3-state Potts chain, with J₁, J₂ and J₄

Each site of an infinite chain has a colour s, which is a, b or c. The energy is the sum over i of w = J₁δ(sᵢ₋₁, sᵢ) + J₂δ(sᵢ₋₂, sᵢ) + J₄δ(sᵢ₋₄, sᵢ). Bound the least energy per site, E₀, over all sequences, for (J₁, J₂, J₄) = (−1, −1, 1), (9, −5, 2) and (−1, 1, 2).

The colours are equivalent, so after each step they are renamed in order of first appearance in the state. A sequence is a walk v → v′ on 14 states, the last four symbols, and w(x) is the cost of appending x. For any function u, u(v′) − u(v) telescopes, so E₀ ≥ min [w + u(v′) − u(v)] over all steps. Any cycle's mean cost is an upper bound, and the best u reaches the minimum mean cycle.

For (−1, −1, 1), no step is cheaper than appending b to aabb, so E₀ ≥ −1 − 1 = −2. Howard's policy iteration chooses one step p from each state, at first the cheapest. It keeps the best cycle, reroutes the states that miss it, and solves u(v) = w − (cycle mean) + u(v′) along p. The next round takes the steps of least w + u(v′). The table gives each round's p, after rerouting, and its u.

v | w(a) | w(b) | w(c) | p₁ | u₁ | p₂ | u₂ | p₃ | u₃
aaaa | −1 | 0 | 0 | a | 0 | b | 0 | b | 0
aaab | 0 | −1 | 0 | b | −2 | b | −5/4 | b | −5/4
aaba | 0 | −1 | 0 | b | −1 | b | 0 | b | 0
aabb | 1 | −2 | 0 | b | −2 | b | −3/2 | b | −3/2
aabc | 1 | −1 | −1 | b | −1 | c | −5/4 | c | −5/4
abaa | −1 | 0 | 0 | a | −1 | a | −1/2 | a | −1/2
abab | 0 | −1 | 0 | b | −1 | b | −1/4 | b | −1/4
abac | 0 | 0 | −1 | c | −2 | c | −5/4 | c | −5/4
abba | 0 | −1 | 0 | b | −1 | b | 1/4 | a | −1/4
abbb | 1 | −2 | 0 | b | −1 | b | −3/4 | b | −3/4
abbc | 1 | −1 | −1 | b | −1 | c | −5/4 | c | −5/4
abca | 0 | 0 | −1 | c | −1 | c | 0 | a | −1/4
abcb | 1 | −1 | −1 | b | −1 | b | −1/4 | b | −1/4
abcc | 1 | 0 | −2 | c | −2 | c | −3/2 | c | −3/2

Gaps are relative to the full range of the energy per site, from the minimum to the maximum mean cycle, 2.
Round 1: repeating (a) gives E₀ ≤ −1. A worst step, aaaa → aaab, gives E₀ ≥ −2, a gap of 50%.
Round 2: repeating (aaaabbbb) gives E₀ ≤ −5/4. The worst step, abba → aabb, gives E₀ ≥ −3/2 − 1/4 = −7/4, a gap of 25%.
Round 3: repeating (aaaabbbb) gives E₀ ≤ −5/4. Take u = u₃. Then no excess Δ = w + u(v′) − u(v) + 5/4 is negative:

v | u | Δ(a) | Δ(b) | Δ(c)
aaaa | 0 | 1/4 | 0 | 0
aaab | −5/4 | 5/2 | 0 | 5/4
aaba | 0 | 3/4 | 0 | 0
aabb | −3/2 | 7/2 | 0 | 3/2
aabc | −5/4 | 13/4 | 5/4 | 0
abaa | −1/2 | 0 | 3/2 | 1/2
abab | −1/4 | 5/4 | 0 | 1/4
abac | −5/4 | 9/4 | 9/4 | 0
abba | −1/4 | 0 | 1/2 | 1/4
abbb | −3/4 | 7/4 | 0 | 3/4
abbc | −5/4 | 9/4 | 3/2 | 0
abca | −1/4 | 0 | 5/4 | 1/4
abcb | −1/4 | 5/4 | 0 | 1/4
abcc | −3/2 | 5/2 | 5/2 | 0

Δ vanishes along aaab → aabb → abbb → aaaa → aaab, which repeats (aaaabbbb), so E₀ = (3J₁ + 2J₂)/4 = −5/4. In all, 5 steps on 4 states lie on such cycles. The largest eigenvalue of their adjacency matrix is the root 1.1892 of x⁴ − 2, whose logarithm, 0.173, is the residual entropy per site. Now vary J₂ alone. As E₀ is concave, certificates at the crossings and limits (not shown) prove the whole table.

a ground state | E₀ | range
(a) | J₂ | J₂ ≤ −3/2
(aaaabbbb) | (2J₂ − 3)/4 | −3/2 ≤ J₂ ≤ 1/2
(aabbcc) | −1/2 | J₂ ≥ 1/2

For (9, −5, 2), no step is cheaper than appending b to aaba, so E₀ ≥ −5.

v | w(a) | w(b) | w(c) | p₁ | u₁
aaaa | 6 | 0 | 0 | b | 1
aaab | −3 | 9 | 0 | a | −2
aaba | 11 | −5 | 0 | b | −2
aabb | 2 | 4 | 0 | c | −1
aabc | 2 | −5 | 9 | b | −4
abaa | 6 | 0 | 0 | b | −1
abab | −3 | 9 | 0 | a | 0
abac | −3 | 0 | 9 | a | −2
abba | 11 | −5 | 0 | b | −4
abbb | 2 | 4 | 0 | c | 1
abbc | 2 | −5 | 9 | b | −4
abca | 11 | 0 | −5 | c | −4
abcb | 2 | 9 | −5 | c | −2
abcc | 2 | 0 | 4 | b | −1

Round 1: repeating (ab) gives E₀ ≤ −3. Take u = u₁. Then no excess Δ = w + u(v′) − u(v) + 3 is negative:

v | u | Δ(a) | Δ(b) | Δ(c)
aaaa | 1 | 9 | 0 | 0
aaab | −2 | 0 | 13 | 1
aaba | −2 | 15 | 0 | 3
aabb | −1 | 2 | 9 | 0
aabc | −4 | 5 | 0 | 15
abaa | −1 | 11 | 0 | 0
abab | 0 | 0 | 11 | 1
abac | −2 | 0 | 1 | 13
abba | −4 | 17 | 0 | 3
abbb | 1 | 2 | 7 | 0
abbc | −4 | 5 | 0 | 15
abca | −4 | 17 | 3 | 0
abcb | −2 | 5 | 13 | 0
abcc | −1 | 2 | 0 | 9

Δ vanishes along abab → abab, which repeats (ab), so E₀ = J₂ + J₄ = −3. No other cycle ties. Now vary J₂ alone.

a ground state | E₀ | range
(ab) | 2 + J₂ | J₂ ≤ −4
(ababcacabcbc) | J₂/2 | −4 ≤ J₂ ≤ 0
(abc) | 0 | J₂ ≥ 0

For (−1, 1, 2), no step is cheaper than appending b to aaab, so E₀ ≥ −1.

v | w(a) | w(b) | w(c) | p₁ | u₁ | p₂ | u₂
aaaa | 2 | 0 | 0 | b | 2/3 | b | 0
aaab | 3 | −1 | 0 | c | 1/3 | b | −1/2
aaba | 1 | 1 | 0 | c | 1/3 | c | 1/2
aabb | 2 | 0 | 0 | b | 4/3 | c | 0
aabc | 2 | 1 | −1 | c | 0 | c | 0
abaa | 2 | 0 | 0 | b | 2/3 | c | 0
abab | 3 | −1 | 0 | b | 0 | b | −1/2
abac | 3 | 0 | −1 | c | 0 | c | 0
abba | 1 | 1 | 0 | c | 1/3 | c | 1/2
abbb | 2 | 0 | 0 | b | 1 | c | 0
abbc | 2 | 1 | −1 | c | 2/3 | c | −1/2
abca | 1 | 0 | 1 | c | 4/3 | c | 1
abcb | 2 | −1 | 1 | b | 0 | b | −1/2
abcc | 2 | 0 | 0 | b | 2/3 | c | 1/2

Gaps are relative to the full range, 7/2.
Round 1: repeating (aabccb) gives E₀ ≤ −1/3. A worst step, aabb → abbc, gives E₀ ≥ 2/3 − 4/3 = −2/3, a gap of 9.5%.
Round 2: repeating (aabbcc) gives E₀ ≤ −1/2. Take u = u₂. Then no excess Δ = w + u(v′) − u(v) + 1/2 is negative:

v | u | Δ(a) | Δ(b) | Δ(c)
aaaa | 0 | 5/2 | 0 | 0
aaab | −1/2 | 9/2 | 0 | 1
aaba | 1/2 | 1 | 1/2 | 0
aabb | 0 | 3 | 1/2 | 0
aabc | 0 | 7/2 | 1 | 0
abaa | 0 | 5/2 | 1 | 0
abab | −1/2 | 7/2 | 0 | 1
abac | 0 | 3 | 3/2 | 0
abba | 1/2 | 1 | 3/2 | 0
abbb | 0 | 2 | 1/2 | 0
abbc | −1/2 | 3 | 5/2 | 0
abca | 1 | 1 | 1/2 | 0
abcb | −1/2 | 3 | 0 | 3/2
abcc | 1/2 | 3/2 | 1/2 | 0

Δ vanishes along abbc → aabb → abbc, which repeats (aabbcc), so E₀ = J₁/2 = −1/2. No other cycle ties. Now vary J₂ alone.

a ground state | E₀ | range
(a) | 1 + J₂ | J₂ ≤ −7/2
(aaaabbbb) | (2J₂ − 3)/4 | −7/2 ≤ J₂ ≤ 1/2
(aabbcc) | −1/2 | J₂ ≥ 1/2